Eight impenetrable particles of unequal masses

Point particles of masses 3, 2, 6, 2, 3, 2, 3 and 3 keep that order in a hard box of length 1. H = −Σ(1/mᵢ)∂ᵢ², and ψ vanishes at every contact, so this is a billiard in an 8-simplex. Bound its ground energy E, in units of π².

Bounds are rounded outwards (lower ones down, upper ones up). Percentages come from the printed bounds.

Equal masses m are free fermions with E = 204/m, and adding mass lowers E, so 34 ≤ E ≤ 102.

Let s₀, …, s₈ be the gaps. Their product φ is positive, and its local energy Hφ/φ, whose minimum is a lower bound (Barta), is 2/(3s₀s₁) + 1/(s₁s₂) + 1/(3s₂s₃) + 1/(s₃s₄) + 2/(3s₄s₅) + 1/(s₅s₆) + 2/(3s₆s₇) + 2/(3s₇s₈). Apply AM–GM with the weights (7, 7, 3, 8, 5, 8, 5, 8)/51. The resulting monomial is least at s = (7, 14, 10, 11, 13, 13, 13, 13, 8)/102, so π²E ≥ 8×51³/(7⁷·8⁸·10¹⁰·11¹¹·13⁵²·14²¹·15¹⁰·16¹⁶·18³·21⁷·24⁸)^(1/51), or E ≥ 46.26.

Dropping the kinetic energy of every (k + 1)-th particle turns it into a wall that may stand anywhere. A block between walls costs e/length², and by Hölder the blocks together cost at least (Σ∛e)³. Unequal blocks are triangles and tetrahedra, certified by finite elements. Their e and all cube roots are rounded down.

k | frozen particles | blocks' masses and e | cost
1 | 1, 3, 5, 7 | (2) 1/2; (2) 1/2; (2) 1/2; (3) 1/3 | (0.793 + 0.793 + 0.793 + 0.693)³ ≥ 28.99
1 | 2, 4, 6, 8 | (3) 1/3; (6) 1/6; (3) 1/3; (3) 1/3 | (0.693 + 0.550 + 0.693 + 0.693)³ ≥ 18.17
2 | 1, 4, 7 | (2, 6) 1.555; (3, 2) 2.062; (3) 1/3 | (1.158 + 1.272 + 0.693)³ ≥ 30.45
2 | 2, 5, 8 | (3) 1/3; (6, 2) 1.555; (2, 3) 2.062 | (0.693 + 1.158 + 1.272)³ ≥ 30.45
2 | 3, 6 | (3, 2) 2.062; (2, 3) 2.062; (3, 3) 5/3 | (1.272 + 1.272 + 1.185)³ ≥ 51.85
3 | 1, 5 | (2, 6, 2) 5.418; (2, 3, 3) 5.427 | (1.756 + 1.757)³ ≥ 43.35
3 | 2, 6 | (3) 1/3; (6, 2, 3) 4.358; (3, 3) 5/3 | (0.693 + 1.633 + 1.185)³ ≥ 43.28
3 | 3, 7 | (3, 2) 2.062; (2, 3, 2) 6.265; (3) 1/3 | (1.272 + 1.843 + 0.693)³ ≥ 55.21
3 | 4, 8 | (3, 2, 6) 4.358; (3, 2, 3) 5.325 | (1.633 + 1.746)³ ≥ 38.58

Each particle moves in k of its k + 1 rows, so E ≥ 28.99 + 18.17 ≥ 47.16, E ≥ (30.45 + 30.45 + 51.85)/2 ≥ 56.37 and E ≥ (43.35 + 43.28 + 55.21 + 38.58)/3 ≥ 60.14. From above, try Πsᵃ, with a power a for each gap.

gap | adjacent Σ1/m | a | Σ(1/m)/(2a − 1) | mean s
s₀ | 1/3 | 5/4 | 2/9 | 3.5/35 = 0.100
s₁ | 1/3 + 1/2 = 5/6 | 3/2 | 5/12 | 4/35 = 0.114
s₂ | 1/2 + 1/6 = 2/3 | 3/2 | 1/3 | 4/35 = 0.114
s₃ | 1/6 + 1/2 = 2/3 | 3/2 | 1/3 | 4/35 = 0.114
s₄ | 1/2 + 1/3 = 5/6 | 3/2 | 5/12 | 4/35 = 0.114
s₅ | 1/3 + 1/2 = 5/6 | 3/2 | 5/12 | 4/35 = 0.114
s₆ | 1/2 + 1/3 = 5/6 | 3/2 | 5/12 | 4/35 = 0.114
s₇ | 1/3 + 1/3 = 2/3 | 3/2 | 1/3 | 4/35 = 0.114
s₈ | 1/3 | 5/4 | 2/9 | 3.5/35 = 0.100

With Σ(2a + 1) = 35 and the fourth column's sum, Dirichlet's integral gives π²E ≤ 34×33×(28/9)/4. A polynomial factor improves on it:

degree | terms | E ≤ | excess over 60.14 | time
0 | 1 | 88.42 | 47% | 6 ms
1 | 9 | 87.13 | 45% | 7 ms
2 | 45 | 81.11 | 35% | 10 ms
3 | 165 | 79.44 | 32% | 50 ms

So 60.14 ≤ E ≤ 79.44, where the lower bound is that of k = 3. The last trial state has the mean gaps (0.089, 0.119, 0.112, 0.113, 0.122, 0.122, 0.121, 0.113, 0.089).